The saturation field of the spin-1 XXZ chain with single-ion anisotropy and biquadratic exchange

Each site n ∈ ℤ has a spin Sₙ of length 1 (ħ = 1), and

H = H₀ − h Sᶻ_total, with H₀ = Σₙ [SˣₙSˣₙ₊₁ + SʸₙSʸₙ₊₁ + 3 SᶻₙSᶻₙ₊₁ + (Sᶻₙ)² − (Sₙ·Sₙ₊₁)²].

Bracket h_sat, the least h at which the polarized state is a ground state.

Bounds and percentage ranges are rounded outwards (lower ends down, upper ends up). Excesses come from the printed numbers.

The polarized state has ⟨H₀⟩ = 3 × 1 + 1 − 1 = 3 per site. A magnon (one spin lowered by a step) of momentum k costs h + T(k), with T(k) = −7 + 2 cos k.

With u = cos k, h + T = h + 2u − 7. This is h − 5 at k = 0 and h − 9 at k = π. Over all k, the largest root in h occurs at k = π. Below it a magnon lowers the energy, so h_sat ≥ h₁ = 9, where h + T = 2(u + 1).

N magnons that change H₀ by E prove h_sat ≥ −E/N. A site named twice is lowered twice. On Bloch sums of the magnon pairs S₁S₁, S₁S₂, S₁S₃ and S₁S₄ with momentum 0, H₀ changes by [[−16, 4, 0, 0], [4, −12, 2, 0], [0, 2, −14, 2], [0, 0, 2, −14]], with lowest level at most −18.7769, so h_sat ≥ 9.3884, above h₁. Each row below limits the span from the first magnon to the last, in sites, which cramps the larger N.

N | greatest span | states | momentum | mean span | h_sat ≥ | above h₁?
2 | 48 | 49 | 0 | 0.6 | 9.3982 | yes
3 | 24 | 324 | π | 10.9 | 9.2581 | yes
4 | 12 | 430 | 0 | 7.3 | 9.3506 | yes
5 | 8 | 378 | π | 6.5 | 9.0367 | yes
6 | 6 | 216 | 0 | 5.4 | 8.5355 | no

The two magnons favour S₁S₁ (59%), S₁S₂ (29%) and S₁S₃ (8.4%), with the rest spread over other configurations.

From above, H is the sum of the translates of

K = Sˣ₁Sˣ₂ + Sʸ₁Sʸ₂ + 3 Sᶻ₁Sᶻ₂ + (1/2) [(Sᶻ₁)² + (Sᶻ₂)²] − (S₁·S₂)² − h[(1/2) (Sᶻ₁ + Sᶻ₂)],

whose polarized state lies below all its states with 1, 2, 3 and 4 magnons beyond h ≈ 9.000, 9.702, 3.000 and 0.000, so h_sat ≤ 9.702. Longer runs of sites, and added terms that cancel between translates, give these upper bounds:

cluster | equal shares | best terms added | excess over 9.3982 | time
S₁S₂ | 9.702 | 9.702 | 3.2% | 0.06 s
S₁S₂S₃ | 11.788 | 9.562 | 1.7% | 0.09 s
S₁…S₄ | 11.485 | 9.490 | 0.98% | 0.1 s
S₁…S₅ | 11.159 | 9.450 | 0.55% | 0.5 s

So 9.3982 ≤ h_sat ≤ 9.450, which exceeds h₁ by 4.4 to 5.0%. The lower bound comes from the row with N = 2 and greatest span 48, and the upper from the row S₁…S₅, by separate certificates that are not printed.

With coupling g on (Sₙ·Sₙ₊₁)², and 2, 3 and 4 magnons kept within spans of only 32, 16 and 10 sites, which can understate or hide their binding:

g | h₁ | reached at | from 2 to 4 magnons | best upper bound on S₁…S₅
−0.25 | 9 | k = π | not needed | 9.0001
−0.5 | 9 | k = π | not needed | 9.0001
−1.5 | 9 | k = π | 10.5610 (N = 2) | 10.5837
−2 | 9 | k = π | 11.7788 (N = 2) | 11.7905
−3 | 9 | k = π | 14.2504 (N = 2) | 14.2551